Ground state of a quantum graph with one independent loop and five Dirichlet ends

The wires are AB, DE, AO, DO of length 1; AD, BC, CE, BO, CO, EO of length 2. On each, the Hamiltonian is −d²/dx². At an end marked O, ψ = 0. At the vertices A to E, ψ is continuous and its outgoing slopes add up to zero. Bound the lowest level λ₁.

Bounds are rounded outwards (lower ones down, upper ones up), and the tabulated energies are rounded up. Gaps come from the printed bounds.

The total length is 16, and every point has two routes to O that share no wire, so rearrangement onto an interval gives λ₁ ≥ π²/256 ≥ 0.0385.

The torsion function w solves −w″ = 1. Its vertex values, named after the vertices, obey Σ(own − neighbour's)/ℓ = Σℓ/2, summed over a vertex's wires, of lengths ℓ:

5A − 2B − D = 4
−2A + 4B − C = 5
−B + 3C − E = 6
−A + 5D − 2E = 4
−C − 2D + 4E = 5

So (A, B, C, D, E) = (41, 54, 64, 41, 54)/14.

wire | ℓ | w, with x from the first end | maximum | ∫w | ∫w²
AB | 1 | 41/14 + 10x/7 − x²/2 | 27/7 at B | 73/21 | 12.16
AD | 2 | 41/14 + x − x²/2 | 24/7 at x = 1 | 137/21 | 21.32
BC | 2 | 27/7 + 19x/14 − x²/2 | 4.778 at x = 19/14 | 191/21 | 41.49
CE | 2 | 32/7 + 9x/14 − x²/2 | 4.778 at x = 9/14 | 191/21 | 41.49
DE | 1 | 41/14 + 10x/7 − x²/2 | 27/7 at E | 73/21 | 12.16
AO | 1 | 41/14 − 17x/7 − x²/2 | 41/14 at A | 65/42 | 3.11
BO | 2 | 27/7 − 13x/14 − x²/2 | 27/7 at B | 95/21 | 12.76
CO | 2 | 32/7 − 9x/7 − x²/2 | 32/7 at C | 110/21 | 17.25
DO | 1 | 41/14 − 17x/7 − x²/2 | 41/14 at D | 65/42 | 3.11
EO | 2 | 27/7 − 13x/14 − x²/2 | 27/7 at E | 95/21 | 12.76

For a positive function, the least value of −w″/w is a lower bound (Barta), so λ₁ ≥ 1/max w ≥ 0.2092. As a trial state, w gives λ₁ ≤ ∫w/∫w² ≈ 49.05/177.6, at most 0.2762.

Grounding one more vertex (ψ = 0 there) gives a lowest level of at most λ₂. The new torsion function peaks at 4.078 for A, 3.619 for B, 8/3 for C, 4.078 for D and 3.619 for E. With C grounded it has A = 13/6, B = 7/3, D = 13/6, E = 7/3 and peaks on AD, so Barta gives λ₂ ≥ 0.375.

With more digits, the energy of w is 49.0476/177.603 ≈ 0.27616, and its variance is 16/177.603 − 0.27616² ≈ 0.01382. Temple's bound is 0.27616 − 0.01382/(0.375 − 0.27616), so λ₁ ≥ 0.1363, no better than Barta's 0.2092. Each further step solves −v″ = w and replaces w by v. The table gives its energy and variance, and Temple's bound both with λ₂ ≥ 0.375 and with λ₂ ≥ 0.707, which an exact count of levels proves.

step | upper | variance | lower, with 0.375 | with 0.707 | smaller gap/upper | time so far
1 | 0.27617 | 0.01382 | 0.1363 | 0.2440 | 12% | <1 ms
2 | 0.27132 | 0.0002271 | 0.26912 | 0.27079 | 0.20% | 2 ms
3 | 0.2709894 | 2.176×10⁻⁵ | 0.270780 | 0.270939 | 0.019% | 3 ms
4 | 0.27095252 | 2.565×10⁻⁶ | 0.2709278 | 0.2709466 | 0.0022% | 5 ms